The first gap of a non-separable three-dimensional optical lattice, without searching the zone

An atom in the infinite continuum has H = −(∂x² + ∂y² + 0.75∂z²) + V, of period 2π in each coordinate, with

V = −0.6 C₁ − 0.6 C₂ − 0.5 C₃ − 0.2 C₄ − 0.4 C₅
C₁ = cos x
C₂ = cos y
C₃ = cos z
C₄ = cos y cos z
C₅ = cos x cos y cos z

All quantities are dimensionless, and Eₙ(k) is the nth Bloch level. Bound Δ = min E₂(k) − max E₁(k).

Bounds are rounded outwards (lower ones down, upper ones up). Percentages and bounds on Δ come from the printed numbers.

First compare with separable potentials. For factors in [−1, 1], a product falls short of 1 by at most the sum of their shortfalls, and is at most the mean of their squares. Both bounds are exact at the origin:

−1 + cos y + cos z ≤ C₄ ≤ 1/2 + (1/4) cos 2y + (1/4) cos 2z
−2 + cos x + cos y + cos z ≤ C₅ ≤ 1/2 + (1/6) cos 2x + (1/6) cos 2y + (1/6) cos 2z
V ≥ V₋ = −0.3 − 0.6 cos x − (1/15) cos 2x − 0.6 cos y − (7/60) cos 2y − 0.5 cos z − (7/60) cos 2z
V ≤ V₊ = 1 − cos x − 1.2 cos y − 1.1 cos z

Their bands are sums of one-dimensional bands, whose edges are periodic or antiperiodic levels. Leaving out the constants:

axis | V₋: band 1 starts above | V₋: band 2 starts above | V₊: band 1 ends below
x | −0.166 | 0.508 | −0.347
y | −0.172 | 0.514 | −0.484
z | −0.159 | 0.406 | −0.504

So E₁ ≤ 1 − 0.347 − 0.484 − 0.504 = −0.335 and, exciting along z, E₂ ≥ −0.3 − 0.166 − 0.172 + 0.406 = −0.232. That proves Δ ≥ 0.103.

Next put walls at x, y, z = ±π. Every Bloch state is allowed by free (Neumann) walls, and every state within hard (Dirichlet) walls obeys any Bloch condition. So at all k, E₂ is at least the second free level N₂, and E₁ at most the first hard level D₁. The box's states separate by parity. Term by term, V ≥ v = −(0.6×1 + 0.6×1 + 0.5×1 + 0.2×1 + 0.4×1) = −2.3.

The factor cosⁿ(x/2) vanishes on the walls, and has ⟨−∂x²⟩ = n²/(8n − 4) and ⟨cos hx⟩ = n!²/[(n − h)!(n + h)!]. The product with n = 2, 2 and 2 has kinetic energy 1/3 + 1/3 + 1/4, and ⟨C₁⟩ = 2/3, ⟨C₂⟩ = 2/3, ⟨C₃⟩ = 2/3, ⟨C₄⟩ = 4/9 and ⟨C₅⟩ = 8/27. So D₁ ≤ −0.424, which with the bound from V₋ gives Δ ≥ 0.192.

N₂ is the least of the second all-even free level and the other parities' lowest ones.

In large bases of sines and cosines, Ritz's method and a Schur complement, with V ≥ −2.3 on the omitted functions, give:

walls | first function | its energy | lowest level | second level
free | 1 | 0 | [−0.584, −0.583] | [0.553, 0.554]
free | sin(z/2) | 0.4375 | [0.10516, 0.10517] | –
free | sin(y/2) | 0.55 | [0.238, 0.239] | –
free | sin(x/2) | 0.55 | [0.172, 0.173] | –
free | sin(y/2) sin(z/2) | 0.9375 | [0.678, 0.679] | –
free | sin(x/2) sin(z/2) | 0.9875 | [0.734, 0.735] | –
free | sin(x/2) sin(y/2) | 1.1 | [0.860, 0.861] | –
free | sin(x/2) sin(y/2) sin(z/2) | 1.5375 | [1.375, 1.376] | –
hard | cos(x/2) cos(y/2) cos(z/2) | −0.2625 | [−0.46756, −0.46755] | –

So N₂ ≥ 0.10516, from the sin(z/2) level, D₁ ≤ −0.46755, and Δ ≥ 0.57271. Conversely, E₂ ≤ 0.10517 at k = (0, 0, 1/2) and E₁ ≥ −0.46756 at (1/2, 1/2, 1/2), so Δ ≤ 0.57273. Reflected in the walls, a box's states are Bloch states, and here the walls lose nothing within the precision. Smaller bases, with at least one function for each level, fall short of that upper bound on Δ as follows.

kinetic energy up to | free functions | N₂ ≥ | D₁ ≤ | Δ ≥ | relative shortfall | time
1 | 13 | −1.30 | −0.26 | −1.04 | 282% | 33 ms
2.5 | 36 | −0.14 | −0.32 | 0.18 | 69% | 0.1 s
5 | 88 | 0.1036 | −0.4632 | 0.5668 | 1.0% | 38 ms
10 | 213 | 0.10516 | −0.46749 | 0.57265 | 0.014% | 44 ms
20 | 548 | 0.10516 | −0.46755 | 0.57271 | 0.0035% | 87 ms

Moving one pair of walls to 0 and 2π gives N₂ ≥ −0.531 and D₁ ≤ 0.276 for x; N₂ ≥ −0.54 and D₁ ≤ 0.381 for y; N₂ ≥ −0.557 and D₁ ≤ 0.268 for z. Each of these fails to separate the bands.